The order of the levels of a hypernuclear Woods–Saxon well

In the continuum in three dimensions, H = −18∇² + V(r), in MeV and fm, with V(r) = −28/(1 + e^((r − 6.25)/0.625)). A level's label starts with its number of radial nodes plus one. In what order do the lowest levels come, and how short a proof does each step have?

Bounds are rounded outwards (lower ones down, upper ones up), and each staircase's heights away from the curve that it bounds, sometimes with an extra margin. Gaps between levels come from the printed numbers.

At a fixed energy ε, the reduced radial function obeys w″ = Qw, with Q = ℓ(ℓ + 1)/r² + (V − ε)/18. By Sturm's theorem its zeros count the sector's levels below ε, and raising Q can only remove zeros. So a staircase above Q can prove that one level is below ε, and a staircase below Q that the next is above. The table lists consecutive levels from a validated integration, with the running number of states, not counting spin. It then gives the gap to the next level, between the middles of their intervals and relative to the lower one's binding energy, a separating ε, and the fewest steps found for the two staircases, with at most 60 each and round radii.

level | E between | states | gap | ε | steps
1s | −23.43 and −23.42 | 1 | 19% | −22 | 4 + 2
1p | −19.09 and −19.08 | 4 | 27% | −17 | 9 + 3
1d | −13.96 and −13.95 | 9 | 11% | −13.2 | 25 + 9
2s | −12.36 and −12.35 | 10 | 33% | −11.1 | 8 + 4
1f | −8.224 and −8.223 | 17 | 25% | −7.2 | 20 + 28
2p | −6.195 and −6.194 | 20 | 66% | −4 | 14 + 7
1g | −2.087 and −2.086 | 29 | 74% | −1.3 | 24 + 39
2d | −0.5452 and −0.5451 | 34 | 4.3% | – | none found
3s | −0.5219 and −0.5218 | 35 | – | – | –

Two of these pairs of staircases are written out below. On a step of height ±k², let a be k times its length. Then y = w′/w becomes k(y + k tanh a)/(k + y tanh a) for +k², and k(y − k tan a)/(k + y tan a) for −k². w starts at zero, and the last step adds a zero if it's entered with y < −k. A wall is an infinitely high step, which starts w at zero or ends the count. Each row gives the radius where a step ends, its height (proved in interval arithmetic), a, the new y and the zeros so far. The proof itself uses unrounded a and y.

For 1d < −13.2, Q = 6/r² + 11/15 − 14/(9(1 + e^(1.6r − 10))), and a staircase above Q must give at least one zero:
r | height | a | y | zeros
0.9 | wall | – | ∞ | 0
1.4 | 6.586 | 1.283 | 2.993 | 0
1.75 | 2.24 | 0.5238 | 1.893 | 0
2.05 | 1.139 | 0.3202 | 1.435 | 0
2.3 | 0.608 | 0.1949 | 1.171 | 0
2.55 | 0.315 | 0.1403 | 0.9675 | 0
2.8 | 0.105 | 0.08101 | 0.8005 | 0
3 | −0.05 | 0.04472 | 0.6813 | 0
3.2 | −0.147 | 0.07668 | 0.5736 | 0
3.4 | −0.224 | 0.09466 | 0.4741 | 0
3.6 | −0.287 | 0.1071 | 0.3803 | 0
3.9 | −0.337 | 0.1742 | 0.2494 | 0
4.2 | −0.392 | 0.1878 | 0.1212 | 0
4.8 | −0.422 | 0.3898 | −0.1353 | 0
5.1 | −0.378 | 0.1844 | −0.2607 | 0
5.3 | −0.329 | 0.1147 | −0.3448 | 0
5.5 | −0.263 | 0.1026 | −0.4272 | 0
5.7 | −0.181 | 0.08509 | −0.5069 | 0
5.9 | −0.084 | 0.05797 | −0.5828 | 0
6.1 | 0.024 | 0.03098 | −0.6543 | 0
6.3 | 0.138 | 0.07430 | −0.7209 | 0
6.6 | 0.306 | 0.1660 | −0.8017 | 0
7 | 0.496 | 0.2817 | −0.8849 | 0
7.9 | 0.726 | 0.7669 | −1.016 | 0
∞ | 0.792 | – | k ≈ 0.8899 | 1

For 2s > −13.2, Q = 11/15 − 14/(9(1 + e^(1.6r − 10))), and a staircase below Q must give at most one zero:
r | height | a | y | zeros
4.5 | −0.823 | 4.082 | 0.6615 | 1
5.1 | −0.734 | 0.5140 | 0.1237 | 1
5.5 | −0.61 | 0.3124 | −0.1223 | 1
5.8 | −0.463 | 0.2041 | −0.2733 | 1
6.1 | −0.313 | 0.1678 | −0.4013 | 1
6.4 | −0.138 | 0.1114 | −0.5038 | 1
6.8 | 0.048 | 0.08764 | −0.6065 | 1
7.5 | 0.277 | 0.3684 | −0.7091 | 1
∞ | 0.547 | – | k ≈ 0.7396 | 1

For 2p < −4, Q = 2/r² + 2/9 − 14/(9(1 + e^(1.6r − 10))), and a staircase above Q must give at least two zeros:
r | height | a | y | zeros
0.47 | wall | – | ∞ | 0
0.87 | 7.73 | 1.112 | 3.455 | 0
1.25 | 1.31 | 0.4349 | 1.755 | 0
1.6 | −0.05 | 0.07826 | 1.075 | 0
1.95 | −0.55 | 0.2596 | 0.6342 | 0
2.3 | −0.8 | 0.3130 | 0.2804 | 0
2.65 | −0.95 | 0.3411 | −0.05959 | 0
5.1 | −1.04 | 2.499 | 0.6750 | 1
5.6 | −0.86 | 0.4637 | 0.1549 | 1
6 | −0.65 | 0.3225 | −0.1076 | 1
6.4 | −0.41 | 0.2561 | −0.2879 | 1
6.8 | −0.19 | 0.1744 | −0.4127 | 1
7.4 | 0.05 | 0.1342 | −0.5079 | 1
∞ | 0.24 | – | k ≈ 0.4899 | 2

For 1g > −4, Q = 20/r² + 2/9 − 14/(9(1 + e^(1.6r − 10))), and a staircase below Q must give no zeros:
r | height | a | y | zeros
3 | 0.897 | 2.841 | 0.9536 | 0
3.7 | 0.153 | 0.2738 | 0.6407 | 0
4.3 | −0.186 | 0.2588 | 0.3780 | 0
5.9 | −0.352 | 0.9493 | −0.2384 | 0
6.4 | −0.194 | 0.2202 | −0.3834 | 0
6.9 | 0.025 | 0.07906 | −0.4587 | 0
∞ | 0.222 | – | k ≈ 0.4712 | 0